Three-index conditions on a few orbitals: cyanoacetylene (HCCCN) with C1–H at 2.1 Å, (8e, 8o)

The model geometry is linear, with these bond lengths in Å: C1–C2 1.20; C2–C3 1.37; C3–N 1.15; C1–H 1.05. From there C1–H is set to 2.1 Å, the pieces moving rigidly. H is the Coulomb Hamiltonian of 8 electrons in the 8 natural orbitals of a ¹A₁ CASSCF/cc-pVDZ solution, with 9 inner orbitals (7 a₁, 1 b₁, 1 b₂) kept full. This finite model is defined by its integrals in double precision, and its lower bounds say nothing about the continuum.

Orbitals (C2v labels; main atomic weights):
1 (a₁): σ(C1–C2); C1 2s 33%, C2 2p 30%, C2 2s 21%
2 (b₁), 3 (b₂): π(C1–C2); C2 2p 50%, C1 2p 47%
4 (a₁): σ(C1–H); H 1s 43%, C1 2p 35%
5 (a₁): σ*(C1–H); H 1s 56%, C1 2p 22%
6 (b₁), 7 (b₂): π*(C1–C2); C1 2p 52%, C2 2p 44%
8 (a₁): σ*(C1–C2); C2 2s 43%, C1 2p 24%, C1 2s 22%

The determinant Φ with occupations |22220000⟩ lies at −168.3435 hartree. E is H's lowest singlet eigenvalue, in millihartree (mEh) from there, and −E will be called the correlation energy. On which orbitals must T1 and T2′ be imposed to mend the DQG lower bound?

Energy bounds are rounded outwards (lower ones down, upper ones up). The gaps and percentages that follow come from the printed numbers.

⟨H⟩ is linear in the one- and two-electron density matrices (the moments), so its minimum under conditions that every state obeys is a lower bound, here certified in interval arithmetic. The minimizing moments are called the optimum. With annihilators a, occupations n = a†a and their total N, ⟨B†B⟩ ≥ 0 for any linear combination B of monomials aa (D), a†a† (Q) or a†a (G). For aaa (T1) or a†aa (T2), the three-electron terms cancel in ⟨B†B + BB†⟩ ≥ 0. T2′ is ⟨B†B + CC†⟩ ≥ 0, where C is of type a†aa and B adds single annihilators to it. The moments are spin-invariant, and obey the sum rules ⟨X(N − 8)⟩ = ⟨XS_z⟩ = 0 for X = 1 or a†a.

Full CI (492 ¹A₁ functions) gives a state Ψ with the leading weights |22220000⟩ 0.800, |22202000⟩ 0.114, |21120110⟩ 0.016, |20220200⟩ 0.014, |22020020⟩ 0.014, |21211100⟩ 0.0075 and occupations 1.981, 1.929, 1.929, 1.735, 0.267, 0.071, 0.071, 0.017. Ψ proves E ≤ −189.033 and is numerically exact, so a lower bound's gap to that is its own slack. DQG gives E ≥ −210.9 in 0.2 s, a gap of 21.867 mEh, or 12% of the correlation energy.

Restricted to k orbitals, T1 and T2′ are matrices with one row for each operator, or k(2k² − k + 1) spin-adapted rows. The DQG optimum, with (uncertified) occupations 1.977, 1.896, 1.896, 1.730, 0.310, 0.085, 0.085, 0.022, violates them by over 10⁻⁵ on 3 of the 28 pairs, 32 of the 56 triples and 70 of the 70 quadruples of orbitals. An eigenvalue is the least value of a condition's mean square over B with coefficients of norm 1. Each line below adds the conditions on one of the most violated sets to DQG, or on all sets of a size at once, as separate matrices.
orbitals | rows | lowest eigenvalue | E ≥ | DQG gap closed
{4,5} | 14 | −0.0072 | −209.9 | 4.6%
{2,6} | 14 | −0.0037 | −210.9 | 0%
{1,4,5} | 48 | −0.0092 | −209.6 | 5.9%
{4,5,6} | 48 | −0.0081 | −209.8 | 5.0%
{4,5,7} | 48 | −0.0081 | −209.8 | 5.0%
{2,4,5,6} | 116 | −0.015 | −208.76 | 9.8%
{3,4,5,7} | 116 | −0.015 | −208.76 | 9.8%
{1,4,5,6} | 116 | −0.011 | −209.4 | 6.9%
{1,4,5,7} | 116 | −0.011 | −209.4 | 6.9%
all pairs | 392 | – | −209.9 | 4.6%
all triples | 2688 | – | −208.75 | 9.8%
all quadruples | 8120 | – | −203.57 | 34%

Now grow the best of those quadruples, 2 [π(C1–C2)], 4 [σ(C1–H)], 5 [σ*(C1–H)] and 6 [π*(C1–C2)], by adding each time the orbital that exposes the lowest eigenvalue. The DQG optimum violates T1 on the set. For B = a₅↓a₅↑a₄↑ (braces are anticommutators), {B†, B} = n₄↑n₅↑n₅↓ + (1−n₄↑)(1−n₅↑)(1−n₅↓) = 1 − n₄↑ − n₅↑ − n₅↓ + n₄↑n₅↑ + n₄↑n₅↓ + n₅↑n₅↓ has the mean 0.001 in Ψ, but −0.005 in that optimum.
The DQG optimum violates T2′ on the set. Take B₁ = a†₆↓a₅↓a₅↑ and B₂ = a†₂↓a₅↑a₄↓.
rounded mean of | Ψ | DQG
{B₁†, B₁} = n₅↑n₅↓(1−n₆↓) + (1−n₅↑)(1−n₅↓)n₆↓ = n₆↓ + n₅↑n₅↓ − n₅↑n₆↓ − n₅↓n₆↓ | 0.145 | 0.142
{B₂†, B₂} = (1−n₂↓)n₄↓n₅↑ + n₂↓(1−n₄↓)(1−n₅↑) | 0.006 | 0.000
{B₁†, B₂} = −[n₅↑ + (1−n₅↑)]a†₂↓a†₅↓a₆↓a₄↓ = −a†₂↓a†₅↓a₆↓a₄↓ | 0.020 | 0.027
In the last column B₂ has a mean square of about zero, which by Cauchy–Schwarz leaves no room for such a cross term. For B = B₁ − 4B₂, ⟨B†B + BB†⟩ = 0.142 + 16×0.000 − 8×0.027 = −0.074, against 0.081 in Ψ. With 116 rows on {2,4,5,6} (0.3 s), E ≥ −208.76: 9.8% of the DQG gap is closed.

Adding orbital 1, 3, 7 or 8 would expose an eigenvalue of −0.0068, −0.0029, −0.0045 or −0.0045, so 1 [σ(C1–C2)] is next. The previous optimum violates T1 on the enlarged set. Take B₁ = a₆↑a₂↑a₁↑ and B₂ = a₆↑a₄↑a₂↑.
rounded mean of | Ψ | optimum
{B₁†, B₁} = n₁↑n₂↑n₆↑ + (1−n₁↑)(1−n₂↑)(1−n₆↑) = 1 − n₁↑ − n₂↑ − n₆↑ + n₁↑n₂↑ + n₁↑n₆↑ + n₂↑n₆↑ | 0.0039 | 0.0022
{B₂†, B₂} = n₂↑n₄↑n₆↑ + (1−n₂↑)(1−n₄↑)(1−n₆↑) | 0.0024 | 0.0002
{B₁†, B₂} = −[n₂↑n₆↑ − (1−n₂↑)(1−n₆↑)]a†₁↑a₄↑ = (1 − n₂↑ − n₆↑)a†₁↑a₄↑ | −0.0009 | −0.0029
In the last column the cross term's size exceeds the Cauchy–Schwarz limit √(0.0022×0.0002) = 0.0007. For B = B₁ + B₂, ⟨B†B + BB†⟩ = 0.0022 + 0.0002 − 2×0.0029 = −0.0034, against 0.0045 in Ψ. With 230 rows on {1,2,4,5,6} (0.6 s), E ≥ −207.71: 15% of the DQG gap is closed.

Adding orbital 3, 7 or 8 would expose an eigenvalue of −0.0068, −0.0046 or −0.0095, so 8 [σ*(C1–C2)] is next. The previous optimum violates T1 on the enlarged set. Take B₁ = a₈↑a₅↓a₅↑, B₂ = a₈↑a₄↓a₄↑ and B₃ = a₈↑a₄↓a₁↑.
rounded mean of | Ψ | optimum
{B₁†, B₁} = n₅↑n₅↓n₈↑ + (1−n₅↑)(1−n₅↓)(1−n₈↑) = 1 − n₅↑ − n₅↓ − n₈↑ + n₅↑n₅↓ + n₅↑n₈↑ + n₅↓n₈↑ | 0.8507 | 0.8375
{B₂†, B₂} = n₄↑n₄↓n₈↑ + (1−n₄↑)(1−n₄↓)(1−n₈↑) | 0.1285 | 0.1251
{B₃†, B₃} = n₁↑n₄↓n₈↑ + (1−n₁↑)(1−n₄↓)(1−n₈↑) | 0.0027 | 0.0000
{B₁†, B₂} = [n₈↑ + (1−n₈↑)]a†₅↑a†₅↓a₄↓a₄↑ = a†₅↑a†₅↓a₄↓a₄↑ | −0.3238 | −0.3218
{B₁†, B₃} = [n₈↑ + (1−n₈↑)]a†₅↑a†₅↓a₄↓a₁↑ = a†₅↑a†₅↓a₄↓a₁↑ | −0.0045 | −0.0100
{B₂†, B₃} = [n₄↓n₈↑ − (1−n₄↓)(1−n₈↑)]a†₄↑a₁↑ = −(1 − n₄↓ − n₈↑)a†₄↑a₁↑ | 0.0001 | 0.0004
For B = 2B₁ + 5B₂ + 6B₃, the last column gives ⟨B†B + BB†⟩ = 4×0.8375 + 25×0.1251 + 36×0.0000 − 20×0.3218 − 24×0.0100 + 60×0.0004 = −0.1745, against 0.1345 in Ψ.
The previous optimum violates T2′ on the enlarged set. Take B₁ = a†₂↓a₈↑a₆↑, B₂ = a†₈↓a₈↑a₁↑ and B₃ = a†₅↓a₈↑a₁↑.
rounded mean of | Ψ | optimum
{B₁†, B₁} = (1−n₂↓)n₆↑n₈↑ + n₂↓(1−n₆↑)(1−n₈↑) = n₂↓ − n₂↓n₆↑ − n₂↓n₈↑ + n₆↑n₈↑ | 0.9464 | 0.9396
{B₂†, B₂} = n₁↑n₈↑(1−n₈↓) + (1−n₁↑)(1−n₈↑)n₈↓ | 0.0031 | 0.0011
{B₃†, B₃} = n₁↑(1−n₅↓)n₈↑ + (1−n₁↑)n₅↓(1−n₈↑) | 0.0030 | 0.0007
{B₁†, B₂} = −[n₈↑ + (1−n₈↑)]a†₆↑a†₈↓a₂↓a₁↑ = −a†₆↑a†₈↓a₂↓a₁↑ | −0.0227 | −0.0350
{B₁†, B₃} = [n₈↑ + (1−n₈↑)]a†₅↓a†₆↑a₂↓a₁↑ = a†₅↓a†₆↑a₂↓a₁↑ | −0.0142 | −0.0177
{B₂†, B₃} = −[n₁↑n₈↑ − (1−n₁↑)(1−n₈↑)]a†₅↓a₈↓ = (1 − n₁↑ − n₈↑)a†₅↓a₈↓ | 0.0005 | −0.0013
For B = B₁ + 12B₂ + 10B₃, the last column gives ⟨B†B + BB†⟩ = 0.9396 + 144×0.0011 + 100×0.0007 − 24×0.0350 − 20×0.0177 − 240×0.0013 = −0.3380, against 0.9840 in Ψ. With 402 rows on {1,2,4,5,6,8} (1.3 s), E ≥ −202.14: 40% of the DQG gap is closed.

Adding orbital 3 or 7 would expose an eigenvalue of −0.0047 or −0.0075, so 7 [π*(C1–C2)] is next. The previous optimum violates T1 on the enlarged set. For B = a₇↑a₅↑a₄↓, {B†, B} = n₄↓n₅↑n₇↑ + (1−n₄↓)(1−n₅↑)(1−n₇↑) = 1 − n₄↓ − n₅↑ − n₇↑ + n₄↓n₅↑ + n₄↓n₇↑ + n₅↑n₇↑ has the mean 0.0029 in Ψ, but −0.0020 in that optimum.
The previous optimum violates T2′ on the enlarged set. Take B₁ = a†₆↓a₇↓a₂↑, B₂ = a†₇↓a₆↑a₂↓ and B₃ = a†₇↑a₆↑a₂↑, with {B₁†, B₂} = 0.
rounded mean of | Ψ | optimum
{B₁†, B₁} = n₂↑(1−n₆↓)n₇↓ + (1−n₂↑)n₆↓(1−n₇↓) = n₆↓ − n₂↑n₆↓ + n₂↑n₇↓ − n₆↓n₇↓ | 0.04538 | 0.05081
{B₂†, B₂} = n₂↓n₆↑(1−n₇↓) + (1−n₂↓)(1−n₆↑)n₇↓ | 0.00919 | 0.00692
{B₃†, B₃} = n₂↑n₆↑(1−n₇↑) + (1−n₂↑)(1−n₆↑)n₇↑ | 0.00636 | 0.00327
{B₁†, B₃} = [n₂↑ + (1−n₂↑)]a†₇↑a†₇↓a₆↓a₆↑ = a†₇↑a†₇↓a₆↓a₆↑ | 0.00372 | 0.00787
{B₂†, B₃} = −[n₆↑ + (1−n₆↑)]a†₂↓a†₇↑a₇↓a₂↑ = −a†₂↓a†₇↑a₇↓a₂↑ | −0.00302 | −0.00435
For B = B₁ − 3B₂ − 5B₃, the last column gives ⟨B†B + BB†⟩ = 0.05081 + 9×0.00692 + 25×0.00327 − 10×0.00787 − 30×0.00435 = −0.01436, against 0.15929 in Ψ. With 644 rows on {1,2,4,5,6,7,8} (1.9 s), E ≥ −199.71: 51% of the DQG gap is closed.

Orbital 3 [π(C1–C2)] comes last. With 968 rows on {1,2,3,4,5,6,7,8} (3.3 s), E ≥ −190.420: 94% of the DQG gap is closed, and 1.387 mEh (0.73% of the correlation energy) is left.

Leaving one orbital out loses part of the full gain, from DQG to T1 and T2′ on all orbitals:
orbital | occupation in Ψ | E ≥ | share of the full gain lost
1 [σ(C1–C2)] | 1.981 | −202.04 | 57%
2 [π(C1–C2)] | 1.929 | −199.71 | 45%
3 [π(C1–C2)] | 1.929 | −199.71 | 45%
4 [σ(C1–H)] | 1.735 | −203.62 | 64%
5 [σ*(C1–H)] | 0.267 | −202.44 | 59%
6 [π*(C1–C2)] | 0.071 | −199.80 | 46%
7 [π*(C1–C2)] | 0.071 | −199.80 | 46%
8 [σ*(C1–C2)] | 0.017 | −201.42 | 54%

So 7 of the 8 orbitals, with 67% of the rows, bring 55% of what all 8 gain.